Certifying the spin gap of a C₁₂H₁₂ non-Kekulé diradical with one square in the Pariser–Parr–Pople model

The molecule is C₁₂H₁₂, with the SMILES [CH2]C([CH2])=CC=CC=CC1=CC=C1. Its 12 carbons, numbered in that order, have one π orbital each, and the 12 bonds are 1–2–3, 4–5–…–12, 2–4 and 9–12. The Hamiltonian is H = −t Σ hᵢⱼ + U Σ nᵢ↑nᵢ↓ + Σ Vᵢⱼ(nᵢ − 1)(nⱼ − 1), where hᵢⱼ = Σσ (c†ᵢσ cⱼσ + h.c.) hops along a bond. Here t = 2.4 eV and U = 8 eV. The geometry is idealized as flat, with bonds of 1.4 Å, regular rings, radial bonds from the rings and 120° angles in the chains; 1–2–4–5, 2–4–5–6, 4–5–6–7, 5–6–7–8, 6–7–8–9 and 7–8–9–12 are trans. The last sum has each pair of atoms once. At r Å apart, Vᵢⱼ is the screened form U/(2√(1 + 0.6117r²)) rounded to 0.01 eV, which at the shortest distances gives 2.70 eV at 1.40 Å, 2.17 eV at 1.98 Å and 1.87 eV at 2.42 Å.

For 12 π electrons in this finite lattice model, E(S) is the lowest energy with total spin S. Which spin lies lowest, and by how much?

Bounds are rounded outwards (lower ones down, upper ones up). Gaps and ratios come from the rounded numbers.

The Hückel levels are ±5.2750, ±4.6475, ±3.7142, ±2.3075, ±0.7579 and 0 (twice) eV, so 12 free electrons leave an open shell, with two in the two orbitals at 0 eV. That level is spanned by |1⟩ − |3⟩ and |10⟩ − |12⟩, which share no atom. Atoms 1, 3, 4, 6, 8, 10 and 12 form one sublattice, against five in the other, so Ovchinnikov's rule suggests S = 1. The table has the first four of the seven possible spins.

S | multiplets | free electrons | E(S) ≤ (Lanczos vector)
0 | 226,512 | −33.40 | −21.133
1 | 382,239 | −33.40 | −21.184
2 | 196,625 | −31.89 | −20.194
3 | 44,044 | −27.27 | −17.213

The trial states suggest Δ = E(0) − E(1) ≈ 0.051 eV, but a positive lower bound on Δ needs a lower bound on E(0) above −21.184 eV. We minimize ⟨H⟩ over moments for which ⟨A†B⟩ is a positive semidefinite matrix, and verify the dual solution in interval arithmetic. The sector enters as ⟨A†Z⟩ = 0 for Z = Σnᵢ − 12 and the total Sᶻ − S and S⁺, which annihilate a multiplet's top state. Moments are averaged over particle–hole conjugation. Rung 0 draws A and B from 1, cᵢσ, nᵢ, nᵢ↑nᵢ↓, cᵢ↑cᵢ↓ and the spins Sᵢ, and each later rung adds a family, all together with adjoints, spin-rotated images and i ↔ j.

rung | added | moments | seconds | E(0) ≥ | E(1) ≥ | Δ ≥ | Δ ≤
0 | – | 311 and 552 | 0.5 | −33.405 | −33.405 | −12.221 | 12.272
1 | nᵢ↓cᵢ↑ on the 12 atoms | 408 and 750 | 0.7 | −24.257 | −23.863 | −3.073 | 2.730
2 | c†ᵢσ cⱼσ′ and cᵢσ cⱼσ′ on the 12 bonds | 876 and 1865 | 5.1 | −23.221 | −22.855 | −2.037 | 1.722
3 | Sᶻᵢcⱼ↑ + S⁻ᵢcⱼ↓ on the 12 bonds | 1220 and 2553 | 11 | −22.067 | −21.913 | −0.883 | 0.780
4 | nᵢcⱼ↑ on the 12 bonds | 1772 and 3669 | 30 | −21.940 | −21.820 | −0.756 | 0.687

No rung proves Δ > 0: the last leaves 0.807 eV between the bounds on E(0), which is 16 times the expected gap. The differences of each rung's two lower bounds, −0.394, −0.366, −0.154 and −0.120 eV from rung 1 on, are only estimates, and rungs 1, 2, 3 and 4 have the sign opposite to the trial states'.

Fixing Sᶻ = 0 alone could never prove this order, since the triplet has such a component too. At rung 2 the bound with no condition on the spin is −23.238 eV, against −23.221 eV for S = 0.

Some uncertified moments at rung 4, beside the trial states', are:

moment | S = 0, optimum | S = 0, trial | S = 1, optimum | S = 1, trial
⟨Sᶻ₁⟩ | 0.000 | 0.000 | 0.279 | 0.305
⟨Sᶻ₂⟩ | 0.000 | 0.000 | −0.064 | −0.082
⟨Sᶻ₃⟩ | 0.000 | 0.000 | 0.279 | 0.303
⟨Sᶻ₄⟩ | 0.000 | 0.000 | 0.072 | 0.083
⟨Sᶻ₅⟩ | 0.000 | 0.000 | −0.022 | −0.057
⟨Sᶻ₆⟩ | 0.000 | 0.000 | 0.041 | 0.068
⟨Sᶻ₇⟩ | 0.000 | 0.000 | −0.009 | −0.056
⟨Sᶻ₈⟩ | 0.000 | 0.000 | 0.031 | 0.070
⟨h₁₂⟩ | 1.124 | 1.167 | 1.125 | 1.157
⟨h₂₃⟩ | 1.125 | 1.172 | 1.127 | 1.161
⟨h₂₄⟩ | 0.887 | 0.739 | 0.873 | 0.773
⟨h₄₅⟩ | 1.329 | 1.452 | 1.317 | 1.412
⟨h₅₆⟩ | 1.047 | 0.897 | 1.062 | 0.946
⟨h₆₇⟩ | 1.268 | 1.390 | 1.248 | 1.341
⟨h₇₈⟩ | 1.081 | 0.931 | 1.097 | 0.984
⟨h₈₉⟩ | 1.233 | 1.346 | 1.218 | 1.298
electrons per orbital at −2.3075 | 1.867 | 1.848 | 1.865 | 1.852
electrons per orbital at −0.7579 | 1.636 | 1.721 | 1.597 | 1.662
electrons per orbital at 0.0000 | 1.000 | 1.000 | 1.000 | 1.000
electrons per orbital at 0.7579 | 0.364 | 0.279 | 0.403 | 0.338

For the plain Hubbard model on the same graph, in units of t, the first rungs give these lower bounds on Δ.

model | E(1) ≤ | E(0) ≤ | difference | rung 1 | rung 2 | rung 3
Hubbard, U = 1t | −11.395 | −11.393 | 0.002 | −0.363 | −0.334 | −0.127
Hubbard, U = 2t | −9.328 | −9.315 | 0.013 | −0.784 | −0.722 | −0.276
Hubbard, U = 4t | −6.478 | −6.424 | 0.054 | −1.268 | −1.160 | −0.444